Five particles of charge −1 and two of charge 1 in a parabolic dot, at coupling 0.03

In the 3D continuum and in oscillator units, H = Σ (pᵢ² + rᵢ²)/2 + 0.03Σ qᵢqⱼ/rᵢⱼ, with each pair counted once, q = −1 for five particles and q = 1 for two, and no exchange symmetry imposed. Bound the lowest energy E.

Final and intermediate bounds are rounded outwards (lower ones down, upper ones up). Gaps come from the printed numbers.

1. Hall and Post's identity. Σ pᵢ² = ((Σ pᵢ)² + Σ (pᵢ − pⱼ)²)/7, and the same holds for positions. A pair has r = rᵢⱼ, −i∇ = (pᵢ − pⱼ)/2 and g = (7/2)qᵢqⱼ times the coupling. H is the centre of mass, at 3/2, plus 2/7 of a sum over pairs of h = −∇² + r²/4 + g/r, with g = 0.105 for ten −− pairs, 0.105 for one ++ pair and −0.105 for ten +− pairs. Replacing each h by its lowest level bounds E from below. That is an s level, so only s levels count here. At g = 0 the first two are 3/2 and 7/2. In the first, ⟨1/r⟩ = √(2/π), which is between 0.79788 and 0.79789, ⟨r⟩ is twice that, and 1/r has the variance 1 − 2/π < 0.3634.

2. Shared kinetic energy and Bazley. An attraction can take a share t of the kinetic energy, which makes a hydrogen atom at −g²/(4t) and leaves an oscillator scaled by √(1 − t). By Cauchy–Schwarz, a repulsion lifts the lowest level by at least g/⟨r⟩, up to the next s level (Bazley).
g = 0.105: h ≥ 1.5 + min(0.105/(2·0.79789), 2) ≥ 1.565798
g = −0.105: h ≥ 1.5·√0.94 − 0.105²/(4·0.06) ≥ 1.408366
So E ≥ 3/2 + (22/7)·1.565798 + (20/7)·1.408366 ≥ 10.44498.

3. Temple's inequality. In the ground state at g = 0, h has the mean 3/2 + g√(2/π) and the variance g²(1 − 2/π). If the mean is below the second s level, the lowest is at least mean − variance/(second − mean). A repulsion only raises levels, and for an attraction, Weyl's inequality bounds the second s level by the oscillator's second plus the atom's first.
g = 0.105: the second s level is at least 3.5, and the mean is between 1.583777 and 1.583778, so h ≥ 1.583777 − 0.3634·0.105²/(3.5 − 1.583778) ≥ 1.581686.
g = −0.105: the second s level is at least 3.5·√0.96 − 0.105²/(4·0.04) ≥ 3.360, and the mean is between 1.416222 and 1.416223, so h ≥ 1.416222 − 0.3634·0.105²/(3.360 − 1.416223) ≥ 1.414160.
So E ≥ 3/2 + (22/7)·1.581686 + (20/7)·1.414160 ≥ 10.51147.

4. A squeezed Gaussian. Any state's mean energy bounds E from above. Take the ground state without charges, and multiply the variance of each relative (Jacobi) mode by some u, which makes its energy 0.75(u + 1/u). A pair whose variance is multiplied by s has ⟨1/r⟩ = √(2/π)/√s. A like pair has its group's factor. The variance of a +− pair comes from each particle's offset from its group's centre, with the share (n − 1)/(2n) for a group of n, and the rest from the centres' separation. Take u = 1.01 for the four modes within the negative charges, 0.99 for the mode within the positive charges and 0.97 for the motion of one sign against the other. A +− pair's variance is then multiplied by 0.4·1.01 + (1/4)·0.99 + 0.35·0.97 = 0.991.
The relative oscillators give 0.75·(4·(1.01 + 1/1.01) + 0.99 + 1/0.99 + 0.97 + 1/0.97) ≤ 9.001069, and the charges 0.03·√(2/π)·(10/√1.01 + 1/√0.99 − 10/√0.991) ≤ 0.021785. So E ≤ 3/2 + 9.001069 + 0.021785 ≤ 10.52286.

Result: 10.51147 ≤ E ≤ 10.52286. Relative to the attraction in the free ground state, 10·0.03·√(2/π) ≈ 0.239, the gaps are 32.6% (shared kinetic energy and Bazley) and 4.8% (Temple). So the charges raise the energy from 21/2.

Second case. H = Σ (pᵢ² + rᵢ²)/2 + 0.07Σ qᵢqⱼ/rᵢⱼ, with each pair counted once, q = −1 for five particles and q = 1 for two, and no exchange symmetry imposed.

1. Hall and Post's identity. H is the centre of mass, at 3/2, plus 2/7 of a sum over pairs of h = −∇² + r²/4 + g/r, with g = 0.245 for ten −− pairs, 0.245 for one ++ pair and −0.245 for ten +− pairs.

2. Shared kinetic energy and Bazley.
g = 0.245: h ≥ 1.5 + min(0.245/(2·0.79789), 2) ≥ 1.653529
g = −0.245: h ≥ 1.5·√0.86 − 0.245²/(4·0.14) ≥ 1.283855
So E ≥ 3/2 + (22/7)·1.653529 + (20/7)·1.283855 ≥ 10.36496.

3. Temple's inequality.
g = 0.245: the second s level is at least 3.5, and the mean is between 1.695481 and 1.695482, so h ≥ 1.695481 − 0.3634·0.245²/(3.5 − 1.695482) ≥ 1.683392.
g = −0.245: the second s level is at least 3.5·√0.91 − 0.245²/(4·0.09) ≥ 3.172, and the mean is between 1.304518 and 1.304519, so h ≥ 1.304518 − 0.3634·0.245²/(3.172 − 1.304519) ≥ 1.292837.
So E ≥ 3/2 + (22/7)·1.683392 + (20/7)·1.292837 ≥ 10.48448.

4. A squeezed Gaussian. Take u = 1.027 for the four modes within the negative charges, 0.97 for the mode within the positive charges and 0.94 for the motion of one sign against the other. A +− pair's variance is then multiplied by 0.4·1.027 + (1/4)·0.97 + 0.35·0.94 = 0.9823.
The relative oscillators give 0.75·(4·(1.027 + 1/1.027) + 0.97 + 1/0.97 + 0.94 + 1/0.94) ≤ 9.005698, and the charges 0.07·√(2/π)·(10/√1.027 + 1/√0.97 − 10/√0.9823) ≤ 0.044309. So E ≤ 3/2 + 9.005698 + 0.044309 ≤ 10.55001.

Result: 10.48448 ≤ E ≤ 10.55001. Relative to the attraction in the free ground state, 10·0.07·√(2/π) ≈ 0.559, the gaps are 33.1% (shared kinetic energy and Bazley) and 11.7% (Temple). That leaves open whether the charges raise or lower the energy from 21/2.

Third case. H = Σ (pᵢ² + rᵢ²)/2 + 0.1Σ qᵢqⱼ/rᵢⱼ, with each pair counted once, q = −1 for five particles and q = 1 for two, and no exchange symmetry imposed.

1. Hall and Post's identity. H is the centre of mass, at 3/2, plus 2/7 of a sum over pairs of h = −∇² + r²/4 + g/r, with g = 0.35 for ten −− pairs, 0.35 for one ++ pair and −0.35 for ten +− pairs.

2. Shared kinetic energy and Bazley.
g = 0.35: h ≥ 1.5 + min(0.35/(2·0.79789), 2) ≥ 1.71932
g = −0.35: h ≥ 1.5·√0.8 − 0.35²/(4·0.2) ≥ 1.18851
So E ≥ 3/2 + (22/7)·1.71932 + (20/7)·1.18851 ≥ 10.2993.

3. Temple's inequality.
g = 0.35: the second s level is at least 3.5, and the mean is between 1.77925 and 1.77926, so h ≥ 1.77925 − 0.3634·0.35²/(3.5 − 1.77926) ≥ 1.75337.
g = −0.35: the second s level is at least 3.5·√0.87 − 0.35²/(4·0.13) ≥ 3.029, and the mean is between 1.22074 and 1.22075, so h ≥ 1.22074 − 0.3634·0.35²/(3.029 − 1.22075) ≥ 1.19612.
So E ≥ 3/2 + (22/7)·1.75337 + (20/7)·1.19612 ≥ 10.4280.

4. A squeezed Gaussian. Take u = 1.04 for the four modes within the negative charges, 0.96 for the mode within the positive charges and 0.9 for the motion of one sign against the other. A +− pair's variance is then multiplied by 0.4·1.04 + (1/4)·0.96 + 0.35·0.9 = 0.971.
The relative oscillators give 0.75·(4·(1.04 + 1/1.04) + 0.96 + 1/0.96 + 0.9 + 1/0.9) ≤ 9.01420, and the charges 0.1·√(2/π)·(10/√1.04 + 1/√0.96 − 10/√0.971) ≤ 0.05412. So E ≤ 3/2 + 9.01420 + 0.05412 ≤ 10.5684.

Result: 10.4280 ≤ E ≤ 10.5684. Relative to the attraction in the free ground state, 10·0.1·√(2/π) ≈ 0.798, the gaps are 33.7% (shared kinetic energy and Bazley) and 17.6% (Temple). That leaves open whether the charges raise or lower the energy from 21/2.